An electron and a repulsive charge in a hard sphere with a field gradient

In atomic units and without spin, H = ½p² + 1/r − 20(2z² − x² − y²) in the continuum ball r < 1, with ψ = 0 at its wall. Enclose E, the lowest level with L_z = 2 and odd parity in z. Levels are counted within that sector.

Bounds are rounded outwards (lower ones and floors down, upper ones up). Gaps come from the printed numbers.

Split off U = −20(2z² − x² − y²), which is at least −40 in the ball. The rest separates, and local energies bound its first levels:
level | orbital | at least | with U = −40
1 | 4f | 25.92 | −14.08
2 | 6h | 45.15 | 5.15
3 | 5f | 56.11 | 16.11
4 | 8k | 69.26 | 29.26
5 | 7h | 85.72 | 45.72

Try f = r³(1 − r)Y(3, 2), where Y(ℓ, m) are normalized spherical harmonics with Condon–Shortley signs.
  (2z² − x² − y²)Y(3, 2) = r²[(2√11/11)Y(5, 2)], and ⟨r²⟩ = 15/26.
With ⟨½p²⟩ = 55/2 and ⟨1/r⟩ = 11/8, E ≤ 27.5 + 1.375 ≤ 28.88, and the variance is 423.1. Temple's bound E ≥ ⟨H⟩ − variance/(ρ − ⟨H⟩) needs a floor ρ under level 2 but above ⟨H⟩, and 5.15 is too low.

To raise it, replace U by sU − 40(1 − s), so that every level rises with s. A floor ρ for one level then stays valid at larger s. There, each negative root of (H − ρ)v = μ(H − ρ)²v in a basis gives a floor ρ + 1/μ for one of the levels below (Lehmann). With 56 polynomials, and each s chosen beforehand from their Ritz values:
s | floor used | new floors, from level 1 | seconds, given the matrices
0.45 | 45.72 for level 5 | 3.48, 21.35, 34.09, 44.95 | 0.003
0.7 | 44.95 for level 4 | 12.80, 30.19, 44.03 | 0.002
1 | 44.03 for level 3 | 23.52, 40.70 | 0.002
With ρ = 40.70 as the floor for level 2, the single function f gives about 28.875 − 423.1/11.83, so E ≥ −7.

Lehmann's lower bound is Temple's for the best mixture. Here it and Ritz's upper bound use polynomials in r, x, y and z that vanish at the wall, and Δ ≈ 17.2 is the distance to level 2.
degree | functions | Lehmann from 40.70 | Ritz | gap/Δ | seconds, given the matrices
4 | 1 | −7 | 29 | 2.1 | 0.002
5 | 2 | 23.1 | 26.0 | 0.17 | 0.002
6 | 4 | 23.2 | 24.5 | 0.076 | 0.003
7 | 6 | 23.51 | 23.73 | 0.013 | 0.002
8 | 9 | 23.520 | 23.602 | 0.0048 | 0.003
10 | 16 | 23.5265 | 23.5295 | 1.7e-4 | 0.003
12 | 25 | 23.52684 | 23.52700 | 9.3e-6 | 0.003
14 | 36 | 23.5269503 | 23.5269544 | 2.4e-7 | 0.003
The first floor, 5.15, is below E itself.

The best function has ⟨2z² − x² − y²⟩ ≈ 0.259 (f has 0), and its largest weights are 0.8667 on Y(3, 2), 0.1279 on Y(5, 2), 0.0053 on Y(7, 2), 9.5e-5 on Y(9, 2) and 8.8e-7 on Y(11, 2) (uncertified).

Scaling the applied field:
factor | steps in s | level 2's floor before | after | lower | upper
0.1 | 1 | 41.15 | 44.79 | 25.9075 | 25.9076
0.3 | 1 | 33.15 | 43.46 | 25.7365 | 25.7366
0.7 | 2 | 17.15 | 42.19 | 24.8080 | 24.8081
1 | 3 | 5.15 | 40.70 | 23.5269 | 23.5270
1.3 | 4 | −6.85 | 39.16 | 21.6970 | 21.6971